10 bosons with linear attraction and Coulomb repulsion in 3D

In the 3D continuum (ħ = 1), 10 bosons have H = Σ pᵢ²/2 + Σ (1/rᵢⱼ + rᵢⱼ), with 45 pairs. Bound the lowest energy E at zero total momentum.

Final and intermediate bounds are rounded outwards (lower ones down, upper ones up), with their coefficients rounded in the safe direction. Gaps come from the printed numbers.

1. Hall and Post's identity. At zero total momentum Σ pᵢ² = Σ (pᵢ − pⱼ)²/10, so H is 1/5 of a sum over pairs of h = −∇² + 5/r + 5r.

2. A Coulomb envelope. Positive powers of r are convex in 1/r, so they lie above their tangents, and −∇² − g/r ≥ −g²/(2ℓ + 2)² at angular momentum ℓ.
Touching at r = 1.16, h ≥ −∇² + 11.6 − 1.728/r ≥ 11.6 − 1.728²/4 ≥ 10.853.
So E ≥ 9·10.853 ≥ 97.67.

3. Local energies. If φu > 0 and Q = r(h − ε)(φu)/φ ≥ 0, then h ≥ ε at that angular momentum, by Barta's inequality. The polynomial u is the series solution of Q = 0, cut off and rounded down.
ε = 11.1, φ = exp(−1.2r): Q = −ru″ − (2 − 2.4r)u′ + (7.4 − 12.54r + 5r²)u.
Then u = 1 + 3.7r gives Q ≥ 23.7r − 41.4r² + 18.5r³ ≥ 0, as 41.4² ≤ 4·23.7·18.5.
ε = 11.6, φ = exp(−2r): Q = −ru″ − (2 − 4r)u′ + (9 − 15.6r + 5r²)u.
Then u = 1 + 4.5r + 7.1r² gives Q ≥ 0.3r + 55.5r² − 88.3r³ + 35.5r⁴ ≥ 0, as 88.3² ≤ 4·55.5·35.5.
ε = 11.9, φ = exp(−2.6r): Q = −ru″ − (2 − 5.2r)u′ + (10.2 − 18.66r + 5r²)u.
Then u = 1 + 5.1r + 9.98r² + 9.618r³ gives Q ≥ 0.006r² + 87.417r³ − 129.58r⁴ + 48.09r⁵ ≥ 0, as 129.58² ≤ 4·87.417·48.09.
ε = 12.03, φ = exp(−3r): Q = −ru″ − (2 − 6r)u′ + (11 − 21.03r + 5r²)u.
Then u = 1 + 5.5r + 12.07r² + 13.91r³ + 8.852r⁴ gives Q ≥ 0.05r + 0.025r² + 0.0179r³ + 77.642r⁴ − 116.61r⁵ + 44.26r⁶ ≥ 0, as 116.61² ≤ 4·77.642·44.26.
The first polynomial gives E ≥ 9·11.1 = 99.9, and the last E ≥ 9·12.03 = 108.27.

4. A trial state. With all 10 in exp(−r²/2), the relative motion has the oscillator energy 27/2, half of it kinetic, and Σ⟨1/rᵢⱼ⟩ = 45·√(2/π) ≤ 35.905 and Σ⟨rᵢⱼ⟩ = 45·2√(2/π) ≤ 71.810.

5. The upper bound. Stretching that state by t gives ⟨H⟩ ≤ 27/(4t²) + 35.905/t + 71.81t. At t = 0.85, E ≤ 112.63.

Result: 108.27 ≤ E ≤ 112.63. Relative to the trial state's kinetic energy, (27/4)/0.85² ≈ 9.34, the gaps are 160% (Coulomb envelope), 136% (first polynomial) and 46.7% (last polynomial). The pair's numerical solution, which guided each ε, would give 110.88 (uncertified).

Second case. 10 bosons have H = Σ pᵢ²/2 + Σ (2/rᵢⱼ + rᵢⱼ), with 45 pairs.

1. Hall and Post's identity. At zero total momentum Σ pᵢ² = Σ (pᵢ − pⱼ)²/10, so H is 1/5 of a sum over pairs of h = −∇² + 10/r + 5r.

2. A Coulomb envelope.
Touching at r = 1.5, h ≥ −∇² + 15 − 1.25/r ≥ 15 − 1.25²/4 ≥ 14.6093.
So E ≥ 9·14.6093 ≥ 131.483.

3. Local energies.
ε = 14.7, φ = exp(−r): Q = −ru″ − (2 − 2r)u′ + (12 − 15.7r + 5r²)u.
Then u = 1 + 6r gives Q ≥ 68.3r − 89.2r² + 30r³ ≥ 0, as 89.2² ≤ 4·68.3·30.
ε = 15.3, φ = exp(−2.1r): Q = −ru″ − (2 − 4.2r)u′ + (14.2 − 19.71r + 5r²)u.
Then u = 1 + 7.1r + 18r² + 22r³ gives Q ≥ 2.93r + 7.85r² + 270r³ − 344r⁴ + 110r⁵ ≥ 0, as 344² ≤ 4·270·110.
ε = 15.6, φ = exp(−2.6r): Q = −ru″ − (2 − 5.2r)u′ + (15.2 − 22.36r + 5r²)u.
Then u = 1 + 7.6r + 22.1r² + 33.4r³ + 28.6r⁴ gives Q ≥ 0.08r + 0.024r² + 0.564r³ + 393.2r⁴ − 472.5r⁵ + 143r⁶ ≥ 0, as 472.5² ≤ 4·393.2·143.
ε = 15.82, φ = exp(−3.4r): Q = −ru″ − (2 − 6.8r)u′ + (16.8 − 27.38r + 5r²)u.
Then u = 1 + 8.4r + 28.4r² + 53.1r³ + 61.9r⁴ + 47.0r⁵ + 22.8r⁶ gives Q ≥ 0.46r + 1.168r² + 1.728r³ + 1.722r⁴ + 0.678r⁵ + 335.9r⁶ − 389.3r⁷ + 114r⁸ ≥ 0, as 389.3² ≤ 4·335.9·114.
The first polynomial gives E ≥ 9·14.7 = 132.3, and the last E ≥ 9·15.82 = 142.38.

4. A trial state. As in the last case.

5. The upper bound. Stretching that state by t gives ⟨H⟩ ≤ 27/(4t²) + 71.81/t + 71.81t. At t = 1.08, E ≤ 149.833.

Result: 142.38 ≤ E ≤ 149.833. Relative to the trial state's kinetic energy, (27/4)/1.08² ≈ 5.79, the gaps are 317% (Coulomb envelope), 303% (first polynomial) and 129% (last polynomial). The pair's numerical solution would give 144.528 (uncertified).